Bose–Bose mixture on the two-sublattice honeycomb lattice at filling 1/4 + 1/4

Each site of the infinite two-sublattice honeycomb lattice (every bond joins an A to a B) holds any number of bosons a and b, with n = n_a + n_b. An A site (1/2 of all) has 3 neighbours, and a B site has 3 neighbours.
H = −Σ_⟨ij⟩ K_ij + Σ u_i, with K_ij = a_i†a_j + b_i†b_j + h.c. and u = 4n_a(n_a − 1) + 4n_b(n_b − 1) + 6n_a n_b, to which B sites add 3n.
Bound e, the lowest energy per site at mean density ⟨n_a⟩ = 1/4 and ⟨n_b⟩ = 1/4.

Bounds and percentage ranges are rounded outwards (lower ends down, upper ends up). Gaps and other percentages come from the printed numbers.

Anderson's bound writes H as a sum of overlapping cluster Hamiltonians h, each at least its lowest level. Single bonds need no chemical potential here. Each h conserves N = Σ n, so small N can be diagonalized (levels at or near the minimum are rounded down, to certified floors). For the tail of large N, h is bounded by a sum of one-site floors, since ±K_ij ≤ n_i + n_j, and minimizing over the composition gives u ≥ (7/2)n² − 4n before the shift on B.
A bond, from A to B, has h = −K₁₂ + (1/3)u₁ + (1/3)u₂. On |0, ab⟩, |b, a⟩, |a, b⟩, |ab, 0⟩ it is [4, −1, −1, 0; −1, 1, 0, −1; −1, 0, 1, −1; 0, −1, −1, 2]. For N = 0…2 the lowest levels, with their (N_a, N_b), are 0, −0.6181 (1, 0), −0.323 (1, 1). For whole n the floor is (7/6)n² − (7/3)n ≥ 2n − 4 on A and (7/6)n² − (4/3)n ≥ 2n − 13/6 on B, so h ≥ 2N − 37/6, which is at least −0.1667 from N = 3 on. So e ≥ 3/2 × (−0.6181) ≥ −0.928.

For the star of bonds around a B site, let h be u + 0.14n at the centre, plus the mean of u + 0.14n − 3K over its 3 neighbours. For N = 0…6 the lowest levels, with their (N_a, N_b), are 0, −0.729 (1, 0), −1.1355 (1, 1), −1.1362 (2, 1), −0.414 (2, 2), 1.015 (3, 2), 2.932 (3, 3). For whole n the floor is 3.5n² − 3.86n ≥ 1.4n − 1.76 on the centre and (7/6)n² − (343/150)n ≥ 1.4n − 203/75 on each of 3 tips, so h ≥ 1.4N − 9.88, which is at least −0.08 from N = 7 on. The stars add up to H with u replaced by u + 0.14n, so e ≥ −0.07 + 1/2 × (−1.1362) ≥ −0.639.

Trial states bound e from above. The best Gutzwiller product of one-site states that was found has probabilities P(0), P(1), … ≈ 0.352, 0.600, 0.047, 0.001, <0.001, … with |⟨a⟩| = 0.50 and |⟨b⟩| = 0.50 on A, and 0.711, 0.275, 0.014, <0.001, … with |⟨a⟩| = 0.38 and |⟨b⟩| = 0.38 on B. From its unrounded amplitudes, on-site energy 0.6714 and hopping −1.1269 give e ≤ −0.455. Products of clusters of 2 sites, holding 1/3 of the bonds, give −0.474. Those of 3 sites, holding 4/9 of the bonds, give −0.482.

In the table, a cluster's bonds first have equal weights within a class, each with its share of its ends. Then each u, n_a, n_b and bond gets its own weight. The chemical potential is optimized for every entry. Sectors up to the listed N are certified one by one, on symmetric states, which hold the lowest level by Perron–Frobenius. A double star is a bond and every bond that touches it. An asterisk means that the tail's floor is reached, so a higher N could do better. Gaps from the reweighted bounds to −0.482 are relative to T = 1.12, the size of the hopping energy in the cluster product.
clusters | sites | N ≤ | states in the largest sector | e ≥ (equal) | e ≥ (reweighted) | gap | seconds
bonds | 2 | 18 | 100 | −0.928 | −0.928 | 40% | 1
pairs of adjacent bonds | 3, 3 | 5 | 32 | −0.763 | −0.710 | 20% | 0.4
stars | 4, 4 | 6 | 86 | −0.655 | −0.638 | 14% | 0.6
double stars | 6 | 9 | 9848 | −0.642 | −0.621* | 12% | 8
hexagons | 6 | 9 | 5432 | −0.656 | −0.656 | 16% | 2

For the double stars, leaving the weights of n, of u or of the bonds unoptimized gives −0.623, −0.625 or −0.636. With all weights free, also making equivalent sites agree on every P(n) up to n = 4 adds nothing visible. Thus −0.621 ≤ e ≤ −0.482, and the Gutzwiller bound is too high by 2.4% to 15% of T.

With the hopping scaled by s, using reweighted stars:
s | e ≥ | Gutzwiller e ≤
1/4 | −0.033 | 0.001
1/2 | −0.146 | −0.019
3/4 | −0.356 | −0.196
5/4 | −0.959 | −0.752
3/2 | −1.298 | −1.069
2 | −2.003 | −1.739
As e is concave in s, the true hopping energy at s = 1 is at least (−2.003 + 0.482)/1 = −1.521 and at most (−0.482 + 0.146)/0.5 = −0.672.